Barta's bound for the XXZ model on a sawtooth chain of 4 triangles

For 9 spins 1/2, H = Σ (−SᵢˣSⱼˣ − SᵢʸSⱼʸ + 0.5 SᵢᶻSⱼᶻ) over 12 bonds: 1–2, 1–3, 2–3, 3–4, 3–5, 4–5, 5–6, 5–7, 6–7, 7–8, 7–9, 8–9. Bound the lowest energy E with total Sᶻ = 1/2, and the step from E to the lowest energy with Sᶻ = 3/2.

Bounds are rounded outwards (lower ones down, upper ones up) unless marked “about”, and the stars' minima are rounded down. Errors and the step's range come from the printed bounds.

Every exchange element is −1/2, though the graph has odd loops, so E ≥ min Hψ/ψ for any ψ > 0 on the 126 configurations with 4 spins down. If a counts antiparallel bonds, ψ = 1 has Hψ/ψ = 1.5 − 0.75a. As a is at most 8 and averages 12×2×4×5/(9×8) = 20/3, −4.5 ≤ E ≤ −3.500.

Take ψ = tᵃ with t = 1. Exchanging an antiparallel bond's spins adds −½t^(the change in a) to the diagonal energy. The worst configuration at each a:
a | configurations | down spins of the worst | Hψ/ψ
8 | 61 | {1,2,4,7} | −0.5 − ½(3 + 5t⁻²) ≥ −4.500
6 | 48 | {1,2,4,5} | −½(t² + 1 + 3t⁻² + t⁻⁴) ≥ −3.000
4 | 15 | {1,2,3,5} | 0.5 − ½(2t² + 1 + t⁻²) ≥ −1.500
2 | 2 | {1,2,3,4} | 1 − ½(t⁴ + t²) ≥ 0.000
So E ≥ −4.500. No other t does better.

For comparison, a star of d bonds with Sᶻ = m has its lowest level at −Δ/4 − ½√((d+1)²/4 + (Δ² − 1)m²) if |m| ≤ (d − 1)/2, where Δ = 0.5 is the zz coupling. Its polarized states, at Δd/4, lie higher. H is half the sum of the stars of 2 and 4 bonds around every site, with the minima −0.125 − ½√(1.5² − 0.75×0.5²) and −0.125 − ½√(2.5² − 0.75×0.5²), so E ≥ ½(−6×0.844 − 3×1.357) = −4.5675.

The eigenvector certifies −4.06289 ≤ E ≤ −4.06288. Barta's and Rayleigh's bounds, each optimized, with parameters counted after symmetry and errors relative to that upper end:
  tᵃ (1 parameter): −4.500 (11%) and −3.968 (2.3%)
  a factor per bond and site (8 parameters): −4.156 (2.3%) and −4.040 (0.56%)
  + pairs at distance 2 (12 parameters): −4.090 (0.67%) and −4.06223 (0.016%)
  + all pairs (12 parameters): −4.090 (0.67%) and −4.06223 (0.016%)
Rayleigh's best t is about 1.425, and at its unrounded value Barta's bound is about −5.1.

With 3 spins down, such functions give [−3.627, −3.59548]. So by them alone the step lies between −3.627 + 4.06223 = 0.43523 and −3.59548 + 4.09 = 0.49452. That sector's eigenvector certifies [−3.59566, −3.59565], and the two eigenvectors narrow the difference to [0.46722, 0.46724].